The quadrupole moment Θ_xx of isocyanuric acid from energy bounds alone

Isocyanuric acid, C₃H₃N₃O₃, is the planar ring NH–C(O)–NH–C(O)–NH–C(O), numbered 1 to 6 in that order, with O7 on C2, O8 on C4 and O9 on C6. The ring atoms lie on a circle in the yz plane, with z pointing from its centre to N1 and numbers increasing from +z towards +y, and outside bonds are radial. Its bonds, and their symmetric copies, are N1–C2 = 1.39, C2–O7 = 1.21 and N–H = 1.01 Å. Ĥ is the Coulomb Hamiltonian of 12 π electrons (54 more are frozen) in 9 orbitals: π₁² π₂² π₃² π₄² π₅² π₆² of Hartree–Fock (RHF) in cc-pVDZ, and the 3 virtual π combinations closest to the STO-3G space. Its rounded integrals define a finite-basis problem, not the continuum one. Energies are in mEh, with totals counted from E(RHF) = −503.417 Eh. The Fock levels are π₁ −710, π₂ −612, π₃ −612, π₄ −463, π₅ −463, π₆ −445, π₇ 215, π₈ 215 and π₉ 343. Percentages are uncertified weights of vectors in excitations i → a of the RHF determinant (only the largest are listed).

ψ is the lowest of 1292 ¹A₁ states (in C₂v), and A is the quadrupole moment Θ_xx, ½Σq(3x² − r²) over all charges q, about the centre of nuclear charge (in ea₀²). Operators are projected on these states. Enclose ⟨A⟩ in ψ from the concavity of the lowest energy of Ĥ + λA, using a sharp floor under the second level and these trial states, found anew at each λ in fixed orbitals: configuration interaction truncated by excitation rank. Bounds are rounded outwards. Widths are taken from the printed bounds; other table entries, intermediate steps and diagnostics use unrounded values.

As exceptions, the worked example's bounds on ⟨A⟩, its δ, each λ* and ratios quoted in the text come from the printed numbers. The Ritz bound U is rounded up, and Temple's L down.

Shell by shell, RHF gives −60.210 (nuclei and frozen electrons) + 2×3.119 (π₁) + 2×5.325 (π₂) + 2×5.325 (π₃) + 2×5.704 (π₄) + 2×5.704 (π₅) + 2×8.329 (π₆) ≈ 6.80. A's spectrum lies between A₋ = −30.5 and A₊ = 24.7. With ψ as a trial state, the lowest ¹A₁ level of Ĥ + λ(A − 6.8) obeys E₀(λ) ≤ E₀(0) + λ(⟨A⟩ − 6.8). So ⟨A⟩ is enclosed by a Ritz bound U ≥ E₀(0) and Temple's L = E − σ²/(β − E) ≤ E₀(±λ), where E and σ are a trial state's mean energy and spread. β is the second level (at λ = 0, 53% π₆ → π₈) rounded down, and is proved by an untimed Cholesky factorization after lifting the lowest state. λ is in mEh per ea₀².

CISDT (394 functions) has U = −59.8. At λ = 10, L = −84.65 − 77.134²/(323 + 84.65) ≈ −99.3, so ⟨A⟩ ≥ 6.8 + (−99.3 + 59.8)/10 ≈ 2.8. At λ = −10, L = −58.90 − 50.275²/(343 + 58.90) ≈ −65.2, so ⟨A⟩ ≤ 6.8 + (−59.8 + 65.2)/10 ≈ 7.4.
λ | E | σ | β | L | ⟨A⟩
−50 | −253.8 | 36.1 | 116 | −257.3 | ≤ 10.8
−20 | −80.4 | 36.9 | 323 | −83.8 | ≤ 8.0
−10 | −58.9 | 50.3 | 343 | −65.2 | ≤ 7.4
−5 | −56.4 | 58.1 | 346 | −64.9 | ≤ 7.9
−2 | −57.8 | 62.7 | 345 | −67.6 | ≤ 10.7
0 | −59.8 | 65.7 | 343 | −70.6 | –
2 | −62.9 | 68.4 | 341 | −74.5 | ≥ −0.6
5 | −69.2 | 72.2 | 336 | −82.1 | ≥ 2.3
10 | −84.6 | 77.1 | 323 | −99.3 | ≥ 2.8
20 | −133.7 | 82.2 | 271 | −150.4 | ≥ 2.2
50 | −416.1 | 84.1 | −32 | −434.5 | ≥ −0.7

Summed over excited states, the uncertified curvature −E₀″(0) is χ = 2×4.56²/438 (39% π₅ → π₈) + 2×1.84²/514 (64% π₆ → π₉) + 2×5.77²/557 (37% π₃ → π₈) + 2×1.50²/771 (28% π₁ → π₉) + … ≈ 0.240. If the uncertainty δ = U − L(0) = 10.8 and χ stayed constant, ±λ would give a width of 2δ/λ + χλ, which is least, 4.6, at λ* = √(21.6/0.240) ≈ 9.5. Of the actual 4.6, rounding aside, about 53% comes from curvature, 37% from the errors of L and the rest from the error of U. Upper bounds E cannot replace L: doing so at λ = ±0.5 would claim [5.469, 5.589], and miss the true 5.427.

For each trial space, trying round λ in a range set by λ*, the excitation gap and A's spread, and with the width in units of 1.37, the distance from RHF's 6.80 to the uncertified true 5.43:
trial | dimension | ms each | δ | λ* | best λ tried | lower | upper | width
RHF | 1 | <0.1 | 190 | 40 | ±20 | −12 | 22 | 25
CISD | 102 | 0.6 | 12 | 10 | ±10 | 2.4 | 7.9 | 4.0
CISDT | 394 | 5 | 11 | 9.5 | ±10 | 2.8 | 7.4 | 3.4
CISDTQ | 879 | 47 | 0.19 | 1.3 | ±1 | 5.11 | 5.73 | 0.45
CISDTQ5 | 1197 | 130 | 0.13 | 1.0 | ±1 | 5.17 | 5.67 | 0.36

From CISDT to CISDTQ5, δ shrinks 85-fold and the width 9.2-fold. The RHF value, 6.801, is first excluded by CISDTQ, and CISDTQ5 proves that correlation in this space lowers ⟨A⟩ by 1.13 to 1.64 ea₀². ⟨A⟩ is positive, as CISD is the first to prove. Of the uncertified shift, −1.37, changes of occupation (chiefly π₂ −0.022, π₆ −0.028, π₇ +0.046, π₈ +0.046 and π₉ +0.031) supply −0.11. The other −1.26 is off-diagonal, A_pq times the density matrix, with its largest terms from π₂–π₇ (2×2.93×(−0.0423) ≈ −0.25), π₃–π₈ (2×2.93×(−0.0423) ≈ −0.25) and π₅–π₈ (2×2.59×(−0.0269) ≈ −0.14).